Casimir inequalities for a spin-(½, 1) Heisenberg strip with two sites, one pentagon and one hexagon per cell

Each cell n ∈ ℤ has spins aₙ and bₙ of lengths ½ and 1 (ħ = 1), and

H = Σₙ [aₙ·bₙ + bₙ·aₙ₊₁ + aₙ·aₙ₊₂].

Bound the ground-state energy per cell, e, in exact rationals by adding angular momenta.

Bounds and percentage ranges are rounded outwards (lower ends down, upper ends up), but a fraction's decimal after ≈ is rounded to the nearest. The gap and percentages come from the printed bounds.

Averaged over n, let x = ⟨aₙ·bₙ + bₙ·aₙ₊₁⟩/2 and y = ⟨aₙ·aₙ₊₂⟩, so that e = 2x + y. A block here is two groups of spins, with one coupling inside each and one between them. The pairs in a group of total length A add up to [A(A + 1) − Σs(s + 1)]/2, and groups of lengths A ≥ B have a scalar product in [−B(A + 1), AB]. A block's lowest level, averaged over its images under the lattice's symmetries, is a linear inequality on the means, and a linear program combines these.

Single bonds give x ≥ −1 and y ≥ −3/4, so e ≥ −2 − 3/4 = −11/4 = −2.75.

Blocks of three spins:
- a₂·(b₁ + b₂) ≥ −½×(2 + 1), so x ≥ −3/4 (the last optimum had −1).
- a₁·(b₁ + a₃) ≥ −½×(3/2 + 1), so x + y ≥ −5/4 (was −7/4).
Then e = x + (x + y) ≥ −3/4 − 5/4 = −2. An optimal point is x = −3/4, y = −1/2.

Blocks of four spins:
- a₃·(a₁ + b₂ + b₃) ≥ −½×(5/2 + 1), so 2x + y ≥ −7/4 (was −2).
Then e = (2x + y) ≥ −7/4 = −1.75. An optimal point is x = −2/3, y = −5/12. Such blocks of five or six gain nothing in x and y alone.

Bring in the uncoupled p = ⟨bₙ·bₙ₊₁⟩, q = ⟨aₙ·bₙ₊₁ + bₙ·aₙ₊₂⟩/2 and r = ⟨aₙ·bₙ₊₂ + bₙ·aₙ₊₃⟩/2, which must cancel in the end:
- a₃·(a₁ + b₂ + b₃ + a₅) ≥ −½×(3 + 1), so x + y ≥ −1 (was −13/12).
- With a₁ + b₂ + b₃ of length ½, 3/2 or 5/2, 5 a₃·(a₁ + b₂ + b₃) + a₁·b₂ + a₁·b₃ + b₂·b₃ is at least −15/4 − 2 = −23/4, −25/4 − 1/2 = −27/4 or −35/4 + 2 = −27/4, so 10x + 5y + p + q + r ≥ −27/4.
- With a₁ + b₁ of length ½ or 3/2, −3 b₂·(a₁ + b₁) + 2 a₁·b₁ is at least −3/2 − 2 = −7/2 or −9/2 + 1 = −7/2, so 2x − 3p − 3q ≥ −7/2.
- a₁·b₃ ≤ ½×1, so r ≤ 1/2.
Then e = (2/17)(x + y) + (3/17)(10x + 5y + p + q + r) + (1/17)(2x − 3p − 3q) − (3/17)r ≥ −2/17 − 81/68 − 7/34 − 3/34 = −109/68 ≈ −1.6029. An optimal point is x = −41/68, y = −27/68, p = 47/68, q = 5/68, r = 1/2.

All two-group blocks of up to six among nine consecutive spins (ordered a₁, b₁, a₂, …), with 12 unknowns, give e ≥ −1.5815 from 9 inequalities, a separate certificate that is not printed. The uncoupled p, q and r were picked with hindsight, by trying subsets of the means in this program's certificate.

From above, take products of blocks in which two groups at full length are coupled to their least total spin. The projection theorem gives the moments, and a bond between blocks has their product. Periods of 1, 2, 3 and 4 cells were searched.
- Single spins, repeated every cell: point a₁ up and b₁ down. Then x = −1/2 and y = 1/4, so e ≤ −3/4 = −0.75.
- Pairs, repeated every cell: couple b₁ with a₁ to total spin ½, pointing up, so that ⟨a₁·b₁⟩ = −1, ⟨bᶻ₁⟩ = 2/3 and ⟨aᶻ₁⟩ = −1/6. Then x = (−1 − 1/9)/2 = −5/9 and y = 1/36, so e ≤ −13/12 ≈ −1.0833.
- Up to five spins, repeated every three cells: couple a₁ + a₂ (spin 1) with b₁ to a singlet, so that, for example, ⟨a₁·b₁⟩ = −1; couple b₂ + b₃ (spin 2) with a₃ to total spin 3/2, pointing up, so that, for example, ⟨b₂·a₃⟩ = −3/4, ⟨bᶻ₂⟩ = 9/10 and ⟨aᶻ₃⟩ = −3/10. Then x = (−2×1 + 2×0 − 2×3/4)/6 = −7/12 and y = 0, so e ≤ −7/6 ≈ −1.1667.

Numerically, locally translation-invariant density matrices on 9 spins certify e ≥ −1.455 (1 s for the best cluster tried), and a matrix-product state of bond dimension 32 certifies e ≤ −1.414 (2 s). The gap between the rational bounds −1.5815 (from all two-group blocks) and −7/6 is 0.415, about 29% of |e| ≈ 1.414. By the numerical bounds, the rational lower bound's own error is 30 to 41% of that gap.

The matrix-product state has x = −0.674, y = −0.067, p = 0.596, q = −0.071 and r = 0.089 (uncertified). Its excess over −109/68 is the sum of each inequality's slack times its multiplier:

inequality | slack | multiplier | product
x + y ≥ −1 | 0.259 | 2/17 | 0.030
10x + 5y + p + q + r ≥ −27/4 | 0.289 | 3/17 | 0.051
2x − 3p − 3q ≥ −7/2 | 0.577 | 1/17 | 0.034
r ≤ 1/2 | 0.411 | 3/17 | 0.073

These products, from the rounded means, add up to 0.188.

With coupling J on the y bonds, e = 2x + Jy. Keep to coupled pairs. Other blocks then matter too:
- a₃·(a₁ + a₅) ≥ −½×(1 + 1), so y ≥ −1/2.

J | optimal x, y | e ≥
0 to 2 | −3/4, −1/4 | −3/2 − (1/4)J
2 to 4 | −1/2, −1/2 | −1 − (1/2)J